Ground-state phase diagram of the Ising model on the honeycomb bilayer

The infinite honeycomb bilayer consists of the integer points (x, y, z) with z = 0 or 1 and x − y not divisible by 3, with metric R² = x² + xy + y² + z². Each site has a spin σ = ±1, and H = Σ J σᵢσⱼ, counting each pair once, with couplings labelled by symmetry class.

class | R² | example | pairs per site
1 | 1 | (1,0,0) to (0,1,0), Δz = 0 | 3/2
1′ | 1 | (1,0,0) to (1,0,1), Δz = ±1 | 1/2
2 | 2 | (0,1,0) to (1,0,1) | 3/2
4′ | 4 | (−1,0,0) to (1,0,0), Δz = 0 | 3/2

Bound the ground-state energy per site, E₀, for all real J₁, J₁′, J₂ and J₄′.

With spatial averages C = ⟨σᵢσⱼ⟩, the energy per site is E = (3/2)J₁C₁ + (1/2)J₁′C₁′ + (3/2)J₂C₂ + (3/2)J₄′C₄′. An inequality that holds in every state of a small cluster can be averaged over all the cluster's symmetry images. That makes it a linear constraint on these moments in any configuration, periodic or not. Below, a, b, c, … are the values on a cluster's sites, in order, and brackets give the classes of their pairs.

On the right triangle a (1,0,0), b (0,1,0), c (1,0,1) [ab in class 1; ac in 1′; bc in 2], ⟨(b+c−a)²⟩ = 3 − 2C₁ − 2C₁′ + 2C₂ ≥ 1, as the sum is odd, so L₁ = 1 − C₁ − C₁′ + C₂ ≥ 0.
On the sites of L₁, (a−b+c)² ≥ 1 gives L₂ = 1 − C₁ + C₁′ − C₂ ≥ 0.
On the sites of L₁, (a+b−c)² ≥ 1 gives L₃ = 1 + C₁ − C₁′ − C₂ ≥ 0.
On the sites of L₁, (a+b+c)² ≥ 1 gives L₄ = 1 + C₁ + C₁′ + C₂ ≥ 0.
On the 4-site cluster a (0,2,0), b (0,1,0), c (1,0,0), d (2,0,0) [ab, bc, cd in 1; da in 4′], one of a = b, b = c, c = d, d ≠ a must fail. Their failure rates obey 3(1 − C₁)/2 + (1 + C₄′)/2 ≥ 1, or L₅ = 2 − 3C₁ + C₄′ ≥ 0.
On a (0,2,0), b (2,0,0), c (1,0,0), d (0,1,0) [bc, cd, da in 1; ab in 4′], one of a = b, b ≠ c, c ≠ d, d ≠ a must fail. Their failure rates obey (1 − C₄′)/2 + 3(1 + C₁)/2 ≥ 1, or L₆ = 2 + 3C₁ − C₄′ ≥ 0.
On a (1,−1,0), b (3,−1,0), c (1,0,0), d (2,0,0), e (−1,1,0), f (0,1,0), g (2,1,0), k (3,1,0), l (0,2,0), m (1,2,0), o (−1,3,0), p (1,3,0), r (1,0,1), s (2,0,1), t (0,1,1), u (2,1,1), v (0,2,1), w (1,2,1), add these lines, whose means follow the arrows:
  −3(ac + bd + cd + cf + dg + ef + fl + gk + gm + lm + lo + mp + rs + rt + su + tv + uw + vw) → −54C₁
  −3(cr + ds + ft + gu + lv + mw) → −18C₁′
  3(ar + bs + cs + ct + dr + du + et + fr + fv + gs + gw + ku + lt + lw + mu + mv + ov + pw) → 54C₂
  4(cm + dl + fg) + 3(ab + ae + bk + eo + kp + op) + 2(rw + sv + tu) → 36C₄′
Over 2¹⁸ states the least sum is −54, so L₇ = 3 − 3C₁ − C₁′ + 3C₂ + 2C₄′ ≥ 0.
On the sites of L₇, add:
  −3(ac + bd + cd + cf + dg + ef + fl + gk + gm + lm + lo + mp + rs + rt + su + tv + uw + vw) → −54C₁
  3(cr + ds + ft + gu + lv + mw) → 18C₁′
  −3(ar + bs + cs + ct + dr + du + et + fr + fv + gs + gw + ku + lt + lw + mu + mv + ov + pw) → −54C₂
  4(cm + dl + fg) + 3(ab + ae + bk + eo + kp + op) + 2(rw + sv + tu) → 36C₄′
Over 2¹⁸ states the least sum is −54, so L₈ = 3 − 3C₁ + C₁′ − 3C₂ + 2C₄′ ≥ 0.
On the sites of L₇, add:
  3(ac + bd + cd + cf + dg + ef + fl + gk + gm + lm + lo + mp + rs + rt + su + tv + uw + vw) → 54C₁
  −3(cr + ds + ft + gu + lv + mw) → −18C₁′
  −3(ar + bs + cs + ct + dr + du + et + fr + fv + gs + gw + ku + lt + lw + mu + mv + ov + pw) → −54C₂
  −2(rw + sv + tu) − 3(ab + ae + bk + eo + kp + op) − 4(cm + dl + fg) → −36C₄′
Over 2¹⁸ states the least sum is −54, so L₉ = 3 + 3C₁ − C₁′ − 3C₂ − 2C₄′ ≥ 0.
On the sites of L₇, add:
  3(ac + bd + cd + cf + dg + ef + fl + gk + gm + lm + lo + mp + rs + rt + su + tv + uw + vw) → 54C₁
  3(cr + ds + ft + gu + lv + mw) → 18C₁′
  3(ar + bs + cs + ct + dr + du + et + fr + fv + gs + gw + ku + lt + lw + mu + mv + ov + pw) → 54C₂
  −2(rw + sv + tu) − 3(ab + ae + bk + eo + kp + op) − 4(cm + dl + fg) → −36C₄′
Over 2¹⁸ states the least sum is −54, so L₁₀ = 3 + 3C₁ + C₁′ + 3C₂ − 2C₄′ ≥ 0.

These, with the obvious 1 + C₄′ ≥ 0 and 1 − C₄′ ≥ 0, enclose a polytope with 8 vertices. As E is linear, its least value at a vertex bounds E₀ from below.

vertex | k with Lₖ = 0 | C₁ | C₁′ | C₂ | C₄′ | E
I | 1, 2, 3, 5, 8, 9 | 1 | 1 | 1 | 1 | (3J₁ + J₁′ + 3J₂ + 3J₄′)/2
II | 1, 2, 4, 5, 7, 10 | 1 | −1 | −1 | 1 | (3J₁ − J₁′ − 3J₂ + 3J₄′)/2
III | 1, 3, 4, 6, 7, 10 | −1 | 1 | −1 | −1 | (J₁′ − 3J₁ − 3J₂ − 3J₄′)/2
IV | 2, 3, 4, 6, 8, 9 | −1 | −1 | 1 | −1 | (3J₂ − 3J₁ − J₁′ − 3J₄′)/2
V | 1, 3, 5, 7, 8 | 1/3 | 1 | 1/3 | −1 | (J₁ + J₁′ + J₂ − 3J₄′)/2
VI | 2, 4, 5, 7, 8 | 1/3 | −1 | −1/3 | −1 | (J₁ − J₁′ − J₂ − 3J₄′)/2
VII | 1, 3, 6, 9, 10 | −1/3 | 1 | −1/3 | 1 | (J₁′ + 3J₄′ − J₁ − J₂)/2
VIII | 2, 4, 6, 9, 10 | −1/3 | −1 | 1/3 | 1 | (J₂ + 3J₄′ − J₁ − J₁′)/2

Periodic structures realize these:
I: σ = +1 everywhere.
II: σ = −1 only where z ≡ 0 mod 2 (4-site cell).
III: σ = −1 only where x − y ≡ 2 mod 3 (4-site cell).
IV: σ = −1 only where x − y + z ≡ 0, 1 mod 3 (4-site cell).
V: σ = −1 only where x − y ≡ 1, 2 mod 6 (8-site cell).
VI: σ = −1 only where x − y + 2z ≡ 0, 1, 2 mod 6 (8-site cell).
VII: σ = −1 only where x + y ≡ 0 mod 2 (8-site cell).
VIII: σ = −1 only where x + y + z ≡ 0 mod 2 (8-site cell).

As all 8 are realized, the bound is always exact. A realized vertex is a ground state wherever no adjacent vertex (in brackets) is lower, for example:
VI: J₁ + J₁′ + 2J₂ + 3J₄′ ≥ 0 (I), J₁ + 3J₄′ ≥ J₂ (II), J₁′ ≥ 2J₁ + J₂ (III), J₂ ≥ J₁ (IV), J₁′ + J₂ ≥ 0 (V).
VII: J₁ + J₂ ≥ 0 (I), 2J₁ ≥ J₁′ + J₂ (II), J₁ + J₂ + 3J₄′ ≤ 0 (III), 2J₂ ≥ J₁ + J₁′ + 3J₄′ (IV), J₂ ≥ J₁′ (VIII).
VIII: 2J₁ + J₁′ + J₂ ≥ 0 (I), J₁ ≥ J₂ (II), J₁′ ≥ J₁ + 2J₂ + 3J₄′ (III), J₂ ≥ J₁ + 3J₄′ (IV), J₁′ ≥ J₂ (VII).

The last table starts from the box in which each moment has its own range, and admits the Lₖ by cluster size. It counts the region's vertices and those that a structure realizes. The searches whose results were kept took 4 s.

inequalities | vertices | realized | relative volume
none | 16 | 4 | 4.50
up to 3 sites | 8 | 4 | 1.50
up to 4 sites | 12 | 8 | 1.22
up to 18 sites | 8 | 8 | 1.00